Handy–Bessis bounds for the asymmetric double well x⁶ − 6x⁴ − 6x

A particle on the whole line has H = ½p² + V, with V = x⁶ − 6x⁴ − 6x and ħ = m = 1. V has a local minimum of −44.1 at x ≈ 2.03; a local minimum of −20.1 at x ≈ −1.97; a local maximum of 2.90 at x ≈ −0.654. Bound the lowest level, E₀.

Bounds, including derived ones, are rounded outwards (lower ones down, upper ones up). Widths come from the printed numbers.

The lowest state has no node, so μₜ = ∫xᵗψ dx are the moments of a positive measure. For a test function h, (H − E)h = R with
  R = −0.5h″ + (x⁶ − 6x⁴ − 6x − E)h.
At E = E₀, ∫Rψ dx = 0. Taking h = xᵗ gives
  μₜ₊₆ − 6μₜ₊₄ − 6μₜ₊₁ − Eμₜ − 0.5t(t − 1)μₜ₋₂ = 0
With μ₀ = 1, in terms of E, μ₁, μ₂, μ₃, μ₄ and μ₅,
  μ₆ = E + 6μ₁ + 6μ₄
  μ₇ = Eμ₁ + 6μ₂ + 6μ₅
  μ₈ = 1 + 6E + 36μ₁ + Eμ₂ + 6μ₃ + 36μ₄
  μ₉ = 3μ₁ + 6Eμ₁ + 36μ₂ + Eμ₃ + 6μ₄ + 36μ₅

Their Hankel matrix must be positive. For instance,
  μ₄μ₆ − μ₅² = Eμ₄ + 6μ₁μ₄ + 6μ₄² − μ₅² ≥ 0
Where that fails, some h has R > 0, which the integral above forbids at E₀. At E = −41,
  h = x⁴ − 8x³ + 23.4x² − 29.7x + 13.98
  h″ = 12x² − 48x + 46.8
  R = x¹⁰ − 8x⁹ + 17.4x⁸ + 18.3x⁷ − 126.42x⁶ + 172.2x⁵ + 5.12x⁴ − 468.4x³ + 1131.6x² − 1277.58x + 549.78
R is positive, with minimum 0.049 at x ≈ 2.03. As h > 0 too, the local energy E + R/h exceeds E, and E₀ > −41 (Barta).
At E = −35,
  h = x⁸ − 12x⁷ + 60x⁶ − 162x⁵ + 256.2x⁴ − 241.4x³ + 133.1x² − 41.93x + 7.261
  h″ = 56x⁶ − 504x⁵ + 1800x⁴ − 3240x³ + 3074.4x² − 1448.4x + 266.2
  R = x¹⁴ − 12x¹³ + 54x¹² − 90x¹¹ − 103.8x¹⁰ + 724.6x⁹ − 1297.1x⁸ + 626.47x⁷ + 2252.661x⁶ − 6703.62x⁵ + 9471.834x⁴ − 7627.6x³ + 3372.88x² − 786.916x + 121.035
R is positive, with minimum 0.0098 at x ≈ 2.23. Here h changes sign at x ≈ 1.43 and 2.43. Kept only where h < 0, so that hR < 0, the test function is a trial state of energy below E, so E₀ < −35.
The table has the best bounds found as more moments are used, each with an exactly checked h. Diagonalization guides the search for E. The interval's width is relative to the first excitation energy, E₁ − E₀ ≈ 12.9.

moments up to | matrix size | E₀ | width | seconds
x⁶ | 4 | ≥ −44.2 | — | 0.01
x⁸ | 5 | ≥ −44.2 | — | 0.02
x¹⁰ | 6 | ≥ −40.0 | — | 0.02
x¹² | 7 | [−39.4, −31.2] | 0.64 | 0.03
x¹⁴ | 8 | [−38.5, −35.4] | 0.24 | 0.03
x¹⁶ | 9 | [−37.47, −35.8] | 0.13 | 0.03
x²⁰ | 11 | [−37.23, −36.86] | 0.029 | 0.05
x²⁴ | 13 | [−37.10, −37.005] | 0.0074 | 0.07
x²⁸ | 15 | [−37.049, −37.020] | 0.0022 | 0.1
x³² | 17 | [−37.0438, −37.0365] | 5.7×10⁻⁴ | 0.1
x⁴⁰ | 21 | [−37.03911, −37.03862] | 3.8×10⁻⁵ | 0.3

Any positive factor may multiply both the measure and the test function, which changes the recursion. With moments up to x²⁰, and factors scaled to the diagonalized state's size:

factor | E₀ | width
exp(−0.03x²) | [−37.24, −36.88] | 0.028
exp(−0.07x²) | [−37.25, −36.89] | 0.028
exp(−0.16x²) | [−37.28, −36.92] | 0.028
exp(−0.003x⁴) | [−37.23, −36.88] | 0.027
exp(−0.008x⁴) | [−37.23, −36.91] | 0.025
exp(−0.02x⁴) | [−37.21, −36.96] | 0.019

With the factor exp(−0.02x⁴),
  R = −0.5h″ + 0.08x³h′ + (0.9968x⁶ − 6x⁴ + 0.12x² − 6x − E)h
  0.9968μₜ₊₆ − 6μₜ₊₄ + 0.04(2t + 3)μₜ₊₂ − 6μₜ₊₁ − Eμₜ − 0.5t(t − 1)μₜ₋₂ = 0
At E = −39,
  h = x⁶ − 9x⁵ + 32x⁴ − 57.3x³ + 54.6x² − 26.6x + 5.475
  h′ = 6x⁵ − 45x⁴ + 128x³ − 171.9x² + 109.2x − 26.6
  h″ = 30x⁴ − 180x³ + 384x² − 343.8x + 109.2
  R = 0.9968x¹² − 8.9712x¹¹ + 25.8976x¹⁰ − 3.11664x⁹ − 136.97472x⁸ + 306.60512x⁷ − 215.06252x⁶ − 404.028x⁵ + 1559.238x⁴ − 2477.62x³ + 2097.657x² − 898.35x + 158.925
R is positive, with minimum 0.029 at x ≈ 2.00. Also h > 0, so E₀ > −39.
At E = −36,
  h = x⁸ − 13x⁷ + 71.7x⁶ − 218.8x⁵ + 403.86x⁴ − 462.16x³ + 321.24x² − 125.025x + 21.274
  h′ = 8x⁷ − 91x⁶ + 430.2x⁵ − 1094x⁴ + 1615.44x³ − 1386.48x² + 642.48x − 125.025
  h″ = 56x⁶ − 546x⁵ + 2151x⁴ − 4376x³ + 4846.32x² − 2772.96x + 642.48
  R = 0.9968x¹⁴ − 12.9584x¹³ + 65.47056x¹² − 140.09984x¹¹ − 26.872352x¹⁰ + 837.278912x⁹ − 1945.927968x⁸ + 1636.35908x⁷ + 2137.4643232x⁶ − 9443.1876x⁵ + 16198.7232x⁴ − 16402.205x³ + 9894.18288x² − 3242.064x + 444.624
R is positive, with minimum 0.0018 at x ≈ 1.80. Here h changes sign at x ≈ 1.40 and 2.51, so E₀ < −36.

moments up to | E₀ with this factor | width | seconds
x⁶ | ≥ −43.9 | — | 0.01
x⁸ | [−43.4, 3.3] | 3.6 | 0.02
x¹⁰ | [−40.2, 2.4] | 3.3 | 0.03
x¹² | [−38.6, −30.7] | 0.61 | 0.04
x¹⁴ | [−38.4, −36.2] | 0.17 | 0.03
x¹⁶ | [−37.41, −36.2] | 0.094 | 0.03
x²⁰ | [−37.21, −36.96] | 0.019 | 0.05
x²⁴ | [−37.062, −37.004] | 0.0045 | 0.08
x²⁸ | [−37.049, −37.031] | 0.0014 | 0.1
x³² | [−37.0409, −37.0370] | 3.0×10⁻⁴ | 0.1
x⁴⁰ | [−37.03896, −37.03874] | 1.7×10⁻⁵ | 0.3

Let E* be the lowest level for V = x⁶ − 6x⁴ − 3x. With test functions exp(−0.02x⁴) h,
  R = −0.5h″ + 0.08x³h′ + (0.9968x⁶ − 6x⁴ + 0.12x² − 3x − E)h
  0.9968μₜ₊₆ − 6μₜ₊₄ + 0.04(2t + 3)μₜ₊₂ − 3μₜ₊₁ − Eμₜ − 0.5t(t − 1)μₜ₋₂ = 0
  μ₆ = (625E + 1875μ₁ − 75μ₂ + 3750μ₄)/623
  μ₇ = (625Eμ₁ + 1875μ₂ − 125μ₃ + 3750μ₅)/623
  μ₈ = (389375 + 2343750E + 7031250μ₁ − 281250μ₂ + 389375Eμ₂ + 1168125μ₃ + 13953475μ₄)/388129
At E = −34.6,
  h = x⁴ − 8x³ + 23.4x² − 29.66x + 13.88
  h′ = 4x³ − 24x² + 46.8x − 29.66
  h″ = 12x² − 48x + 46.8
  R = 0.9968x¹⁰ − 7.9744x⁹ + 17.32512x⁸ + 18.434912x⁷ − 126.124416x⁶ + 172.08x⁵ − 18.128x⁴ − 352.932x³ + 894.2856x² − 1043.876x + 456.848
R is positive, with minimum 0.032 at x ≈ 2.05. Also h > 0, so E* > −34.6.
Moments up to x⁴⁰ put E* in [−31.16133, −31.16102], and E* − E₀ in [5.87741, 5.87794].